An acceptor in a spherical valence band in an exchange field

The Luttinger parameters are γ₁ = 1 and γ₂ = γ₃ = 0.1. With spin-3/2 matrices J, in effective atomic units, H = 0.625p² − 0.1(p·J)² − 0.2J_z − 1/r. Enclose E, the lowest level with F_z = L_z + J_z = 3/2 and odd parity, in the 3D continuum.

Bounds are rounded outwards (lower ones down, upper ones up). Gaps and percentages come from the printed numbers.

The bands' inverse masses are 0.8 and 1.2. At p = 0 the states J_z = 3/2, 1/2, −1/2, −3/2 have energies −0.3, −0.1, 0.1 and 0.3, so the lowest edge is E₀ = −0.3. The kinetic energy is ½p·Gp for a 12×12 matrix G, whose symmetric choice has eigenvalues 0.6 (×4), 1.1 (×6) and 1.5 (×2). The momenta commute, so 0.2iε_abc J_c can be added to G_ab for free, which makes them 0.8 (×10) and 2 (×2).

The kinetic energy is at least 0.4p², and the sector's lowest Coulomb level has n = 2, so E ≥ −1/(2·0.8·2²) − 0.3 ≥ −0.4563. From above, the trial function r e^(−λr) with nℓ, m, spin = 2p, 0, 3/2 has ⟨H⟩ = 0.46λ² − 0.5λ − 0.3, and λ = 0.54 gives E ≤ −0.4358.

To prove E ≥ ε, show that H − ε has no negative eigenvalue. For a share t of the kinetic energy, write H − ε = [t(p² + λ²)/2 − 1/r] + W. The bracket is diagonal in the Sturmians, which are Coulomb functions with the common exponent λ and ⟨1/r⟩ = 1. Its entries are tλn − 1, with n = radial nodes + ℓ + 1, so only the first few are negative. W is a sum of squares ‖Xψ‖². Projecting each Xψ on a few Sturmians can only lower it, and leaves a finite matrix (Bazley–Fox).

Now every square is projected on n ≤ N + 1 and ℓ ≤ max ℓ + 1. The upper bound is Rayleigh–Ritz's on n ≤ N, with its own λ, and both are checked in interval arithmetic.
N | max ℓ | functions | λ | t | lower | upper | gap/binding | seconds, given λ
2 | 1 | 2 | 0.6 | 0.79 | −0.4426 | −0.4369 | 0.041 | 0.1
3 | 2 | 4 | 0.6 | 0.78 | −0.44041 | −0.4374 | 0.022 | 0.1
4 | 3 | 10 | 0.6 | 0.77 | −0.43994 | −0.43933 | 0.0044 | 0.1
6 | 5 | 26 | 0.6 | 0.77 | −0.439726 | −0.4396652 | 4.4e-4 | 0.2
8 | 6 | 46 | 0.6 | 0.77 | −0.439690 | −0.4396720 | 1.3e-4 | 0.2
11 | 7 | 92 | 0.6 | 0.77 | −0.4396781 | −0.43967375 | 3.1e-5 | 0.1
15 | 8 | 148 | 0.6 | 0.77 | −0.4396750 | −0.43967387 | 8.1e-6 | 0.3
21 | 9 | 280 | 0.6 | 0.77 | −0.43967412 | −0.439673883 | 1.7e-6 | 0.5
29 | 11 | 496 | 0.6 | 0.77 | −0.439673937 | −0.439673884 | 3.8e-7 | 1
The binding energy obeys 0.139673884 ≤ E₀ − E ≤ 0.139673937, and relative gaps use its lower end. The earlier lower bound falls short of the best upper one by 12% (heaviest mass).

At N = 11 and ε = −0.4396781, W = ½p·(G − 0.77)p + diag(0.0010781, 0.2010781, 0.4010781, 0.6010781).

Keeping only the lowest angular momenta, at N = 11 and the same λ, with t searched afresh:
max ℓ | its weight in ψ at N = 29 (uncertified) | lower | upper
1 | 0.99272 | −0.4411 | −0.4374
3 | 0.00727 | −0.4396800 | −0.4396707
5 | 7.5e-6 | −0.4396781 | −0.43967375

The best Ritz function's moments (uncertified), with the first trial's in brackets, are ⟨1/r⟩ ≈ 0.283 (0.270), ⟨r⟩ ≈ 4.44 (4.63), ⟨p²⟩ ≈ 0.323 (0.292), ⟨J_z⟩ ≈ 1.49 (1.50) and ⟨J_z²⟩ ≈ 2.23 (2.25).

Other levels, bounded the same way:
sector | level | lower | upper | level − E ≥ | ≤
F_z = 3/2, even | 1 | −0.81579 | −0.81576 | −0.37612 | −0.37608
F_z = 1/2, even | 1 | −0.61876 | −0.61869 | −0.17909 | −0.17901
F_z = 1/2, odd | 1 | −0.42368 | −0.42366 | 0.01599 | 0.01602

The sector's lowest level of H + gJ_z is concave in g, and its slope is the mean ⟨J_z⟩. So the chords between lower bounds at ±g and E ≤ −0.439673884 enclose that mean.
g | lower at g | lower at −g | mean ≥ | ≤
0.06 | −0.350322504 | −0.529259337 | 1.4891 | 1.4931
0.006 | −0.430725390 | −0.448624679 | 1.49141 | 1.49180
0.0006 | −0.438778981 | −0.440568915 | 1.49150 | 1.49172